Casimir bounds for Fe₈ as a sulfide-bridged singly bridged double cubane

All 8 sites are Fe³⁺ (s = 5/2). H = Σ J Sᵢ·Sⱼ over 13 bonds (model values, cm⁻¹):
J = 300 on 1–2, 1–3, 1–4, 2–3, 2–4, 3–4, 5–6, 5–7, 5–8, 6–7, 6–8, 7–8
J = 200 on 4–5
Bound E₀, the lowest of its 1,679,616 energies, by splitting H into solvable pieces.

Bounds are rounded outwards (lower ones down, upper ones up). Gaps, the slack and its shares come from the printed numbers.

If H is a sum of pieces, E₀ is at least the sum of their lowest eigenvalues. S(A) sums the spins on the sites A, so S(A)² = Σ s(s+1) + 2Σ Sᵢ·Sⱼ. Two such spins of sizes a and b, coupled to c (written a ⊗ b → c), have S(A)·S(B) = [c(c+1) − a(a+1) − b(b+1)]/2. Images are under the 72 symmetries generated by (2 3), (7 8), (6 7), (1 2) and (1 6)(2 7)(3 8)(4 5).

Minimizing each bond, E₀ ≥ −12×300×(5/2)×(5/2 + 1) − 200×(5/2)×(5/2 + 1) = −33250. That would need S₄·S(1,2,3,5) = −4×8.75 = −35, below its minimum −27.5.

A star is a site with some of its neighbours. A linear program shares the couplings among stars:
  100 S₄·S(1,2,3,5) ≥ −100×(5/2)×(10 + 1) = −2750; likewise S₅·S(4,6,7,8)
  150 S₁·S(2,3,4) ≥ −150×(5/2)×(15/2 + 1) = −3187.5; likewise S₂·S(1,3,4), S₃·S(1,2,4), S₆·S(5,7,8), S₇·S(5,6,8) and S₈·S(5,6,7)
  50 S₄·S(1,2,3) ≥ −50×(5/2)×(15/2 + 1) = −1062.5; likewise S₅·S(6,7,8)
Pairs in several pieces get their full J: 2×150 = 300 on 1–2; 150 + 100 + 50 = 300 on 1–4; 2×100 = 200 on 4–5 (and pairs equivalent by symmetry). So E₀ ≥ −2×2750 − 6×3187.5 − 2×1062.5 = −26750. No weights do better: ⟨Sᵢ·Sⱼ⟩ = −85/12 on 1–2, 1–3, 1–4, 2–3, 2–4, 3–4, 5–6, 5–7, 5–8, 6–7, 6–8, 7–8; −6.25 on 4–5 obeys all such inequalities at this energy. But it makes S(1,2,3,4)² = 35 + 2×(−6×85/12) = −50, below its minimum 0.

Adding triangles and tetrahedra:
  150 S(1,2,3,4)² ≥ 0; likewise S(5,6,7,8)²
  200 S₄·S₅ ≥ −200×(5/2)×(5/2 + 1) = −1750
Subtract the squares' s(s+1) terms, 1200×8.75 = 10500. So E₀ ≥ −1750 − 10500 = −12250. Bicliques such as S(1,2)·S(3,4) gain nothing.

S(A)², S(B)² and S(A)·S(B) commute, so mixed pieces are solvable too, bonded or not:
  100 S₄·S(1,2,3,5) + 21 S(1,2,3,5)² is least at 5/2 ⊗ 5 → 5/2: 100×(−15) + 21×30 = −870 [2 images]
  70 S(1,2)·S(3,4) + 40 S(1,2)² + 30 S(3,4)² is least at 5 ⊗ 5 → 0: 70×(−30) + 40×30 + 30×30 = 0 [6 images]
  −42 S₄·S(6,7,8) + 19 S(6,7,8)² is least at 5/2 ⊗ 5/2 → 5: −42×6.25 + 19×8.75 = −96.25 [2 images]
Pairs in several pieces get their full J: 80 + 2×70 + 42 + 38 = 300 on 1–2; 100 + 2×70 + 60 = 300 on 1–4; 42 − 42 = 0 on 1–5; 2×100 = 200 on 4–5 (and pairs equivalent by symmetry). Subtract the squares' s(s+1) terms, 1122×8.75 = 9817.5. So E₀ ≥ −2×870 − 2×96.25 − 9817.5 = −11750.

Any state's mean energy bounds E₀ from above. A collinear state with 2, 3, 5, 6 down frustrates 1–4, 2–3, 5–6, 7–8 and gives −8×1875 − 1250 + 4×1875 = −8750. In a coupled state Sᵢ acts as gᵢS(A) (projection theorem), with g = 1 at first. Joining A to B adds the energy K times the product S(A)·S(B), where K = Σ J gᵢgⱼ over the bonds between them:
  Align S(3,5) to 5: g = 1/2.
  Align S(4,7) to 5: g = 1/2.
  S₁ with S₂, 5/2 ⊗ 5/2 → 0: product (0 − 8.75 − 8.75)/2 = −8.75, K = 300, energy −2625.
  S₆ with S₈, 5/2 ⊗ 5/2 → 0: product (0 − 8.75 − 8.75)/2 = −8.75, K = 300, energy −2625.
  S(3,5) with S(4,7), 5 ⊗ 5 → 0: product (0 − 30 − 30)/2 = −30, K = 2×300×(1/2)×(1/2) + 200×(1/2)×(1/2) = 200, energy −6000.
So E₀ ≤ −2×2625 − 6000 = −11250, with S = 0.

method | certified E₀ | relative gap to −11414
13 bonds | ≥ −33250 | 191%
+ 46 stars | ≥ −26750 | 134%
+ 10 triangles and tetrahedra | ≥ −12250 | 7.3%
+ 6 bicliques | ≥ −12250 | 7.3%
10 pieces as above | ≥ −11750 | 2.9%
SDP, ⟨O†O⟩ ≥ 0 for O linear in the spins (5 moments, <0.1 s) | ≥ −12251 | 7.3%
SDP, O quadratic (37 moments, <0.1 s) | ≥ −11452 | 0.33%
collinear | ≤ −8750 | 23%
coupled | ≤ −11250 | 1.4%
matrix-product state (14 multiplets kept, S = 0, 1 s) | ≤ −11414 | 0

Uncertified ⟨Sᵢ·Sⱼ⟩, averaged over images, in the matrix-product state (coupled state in brackets): −2.92 (−2.92) on 1–2, −2.72 (−2.50) on 1–4, −6.37 (−7.50) on 4–5. The last split's slack, −11414 + 11750 = 336, divides among its pieces by how far their means in that state (from unrounded correlations) exceed their minima:
piece | mean | minimum | share with images
70 S(1,2)·S(3,4) + 40 S(1,2)² + 30 S(3,4)² | 40 | 0 | 71%
100 S₄·S(1,2,3,5) + 21 S(1,2,3,5)² | −842 | −870 | 17%
−42 S₄·S(6,7,8) + 19 S(6,7,8)² | −76 | −96.25 | 12%